Building the Kantorovich potential of four electrons on 10 sites of a square lattice

A finite lattice model has four electrons, at most one per site. The sites are A (1,0), B (1,1), C (2,1), D (0,2), E (1,2), F (2,2), G (0,3), H (1,3), J (2,3), K (2,4):

    A
    B C
  D E F
  G H J
      K

The Coulomb pair energy 100/r is rounded to w = 100, 71, 50, 45, 35, 33, 32, 24 at squared distances r² = 1, 2, 4, 5, 8, 9, 10, 17. The mean occupations are ρ = A 0.35, B 0.35, C 0.2, D 0.75, E 0.4, F 0.2, G 0.85, H 0.45, J 0.2, K 0.25. A plan is a mixture of configurations (lists of occupied sites) with these means, and V is the least mean repulsion of any plan. No quantum state with these occupations has less.

The pair energies are
    B   C  D   E   F   G   H   J   K
A 100  71 45  50  45  32  33  32  24
B     100 71 100  71  45  50  45  32
C         45  71 100  35  45  50  33
D            100  50 100  71  45  35
E                100  71 100  71  45
F                     45  71 100  50
G                        100  50  45
H                            100  71
J                                100

Given any potential u on the sites, call a configuration's repulsion minus its sum of u its net energy. If c is the lowest of the 210 net energies, averaging gives V ≥ c + Σ u_i ρ_i. Start from u = 0. The lowest configuration is ACGK, so V ≥ c = 71 + 32 + 24 + 35 + 33 + 45 = 240.

If every lowest configuration has at most k electrons in a set S, but ρ(S) > k, raising u on S by δ gains δ(ρ(S) − k), until a fuller configuration ties. Each step scans many sets for an S with a large gain. It lists the configurations that are lowest, then one that ties with them soonest and its present net energy.
1. S = BCDEFGH has ρ = 3.2 but gets 2 from ACGK. BFGK has 3 there, at 288, so δ = 48. Now u = (0, 48, 48, 48, 48, 48, 48, 48, 0, 0), c = 144, V ≥ 297.6.
2. S = BDEGHJ has ρ = 3 but gets at most 2 from ACGK, BFGK. BDGJ has 4 there, at 356 − 48 − 48 − 48 = 212, so δ = 68/2 = 34. Now u = (0, 82, 48, 82, 82, 48, 82, 82, 34, 0), c = 76, V ≥ 331.6.
3. S = ADEGH has ρ = 2.8 but gets at most 2 from BDGJ, BFGK. ACDH has 3 there, at 310 − 48 − 82 − 82 = 98, so δ = 22. Now u = (22, 82, 48, 104, 104, 48, 104, 104, 34, 0), c = 32, V ≥ 349.2.
4. S = DE has ρ = 1.15 but gets 1 from ACDH, BDGJ. CDEG has 2 there, at 422 − 48 − 104 − 104 − 104 = 62, so δ = 30. Now u = (22, 82, 48, 134, 134, 48, 104, 104, 34, 0), c = 2, V ≥ 353.7.
5. S = FGHK has ρ = 1.75 but gets 1 from ACDH, BDGJ, CDEG. CDGH has 2 there, at 396 − 48 − 134 − 104 − 104 = 6, so δ = 4. Now u = (22, 82, 48, 134, 134, 52, 108, 108, 34, 4), c = −2, V ≥ 356.7.
6. S = DEFGHJK has ρ = 3.1 but gets at most 3 from ACDH, BDGJ, CDEG, CDGH. DEGK has 4 there, at 396 − 134 − 134 − 108 − 4 = 16, so δ = 18. Now u = (22, 82, 48, 152, 152, 70, 126, 126, 52, 22), c = −56, V ≥ 358.5.
7. S = BEFGH has ρ = 2.25 but gets 2 from BDGJ, CDEG, CDGH, DEGK. BDGH has 3 there, at 437 − 82 − 152 − 126 − 126 = −49, so δ = 7. Now u = (22, 89, 48, 152, 159, 77, 133, 133, 52, 22), c = −70, V ≥ 360.25.
8. S = EFGHJ has ρ = 2.1 but gets 2 from BDGH, BDGJ, CDEG, CDGH, DEGK. AEGH has 3 there, at 386 − 22 − 159 − 133 − 133 = −61, so δ = 9. Now u = (22, 89, 48, 152, 168, 86, 142, 142, 61, 22), c = −88, V ≥ 361.15.
9. S = ABCFK has ρ = 1.35 but gets 1 from AEGH, BDGH, BDGJ, CDEG, CDGH, DEGK. ADFH has 2 there, at 315 − 22 − 152 − 86 − 142 = −87, so δ = 1. Now u = (23, 90, 49, 152, 168, 87, 142, 142, 61, 23), c = −89, V ≥ 361.5.
10. S = BCEFHJK has ρ = 2.05 but gets 2 from ADFH, AEGH, AEGK, BDFG, BDGH, BDGJ, CDEG, CDGH, DEGK. BDFH has 3 there, at 384 − 90 − 152 − 87 − 142 = −87, so δ = 2. Now u = (23, 92, 51, 152, 170, 89, 142, 144, 63, 25), c = −93, V ≥ 361.6.

The lowest configurations can now be mixed into ρ, and such a plan attains the bound:
probability | configuration | repulsion | sum of u
0.2 | BDGJ | 71 + 45 + 45 + 100 + 45 + 50 = 356 | 449
0.15 | AEGK | 50 + 32 + 24 + 71 + 45 + 45 = 267 | 360
0.15 | CDGH | 45 + 35 + 45 + 100 + 71 + 100 = 396 | 489
0.1 | ADFH | 45 + 45 + 33 + 50 + 71 + 71 = 315 | 408
0.1 | AEGH | 50 + 32 + 33 + 71 + 100 + 100 = 386 | 479
0.1 | DEGK | 100 + 100 + 35 + 71 + 45 + 45 = 396 | 489
0.05 | BDFG | 71 + 71 + 45 + 50 + 100 + 45 = 382 | 475
0.05 | BDFH | 71 + 71 + 50 + 50 + 71 + 71 = 384 | 477
0.05 | BDGH | 71 + 45 + 50 + 100 + 71 + 100 = 437 | 530
0.05 | CDEG | 45 + 71 + 35 + 100 + 100 + 71 = 422 | 515
Hence V = 0.2·356 + 0.15·267 + 0.15·396 + 0.1·315 + 0.1·386 + 0.1·396 + 0.05·382 + 0.05·384 + 0.05·437 + 0.05·422 = 361.6, which is 96.23 below the mean field, Σ_{i<j} w_ij ρ_i ρ_j ≈ 457.83. Relative to that 96.23, the gap was 126% initially, 31% after step 2, 5.1% after step 5, 0.47% after step 8 and 0.10% after step 9.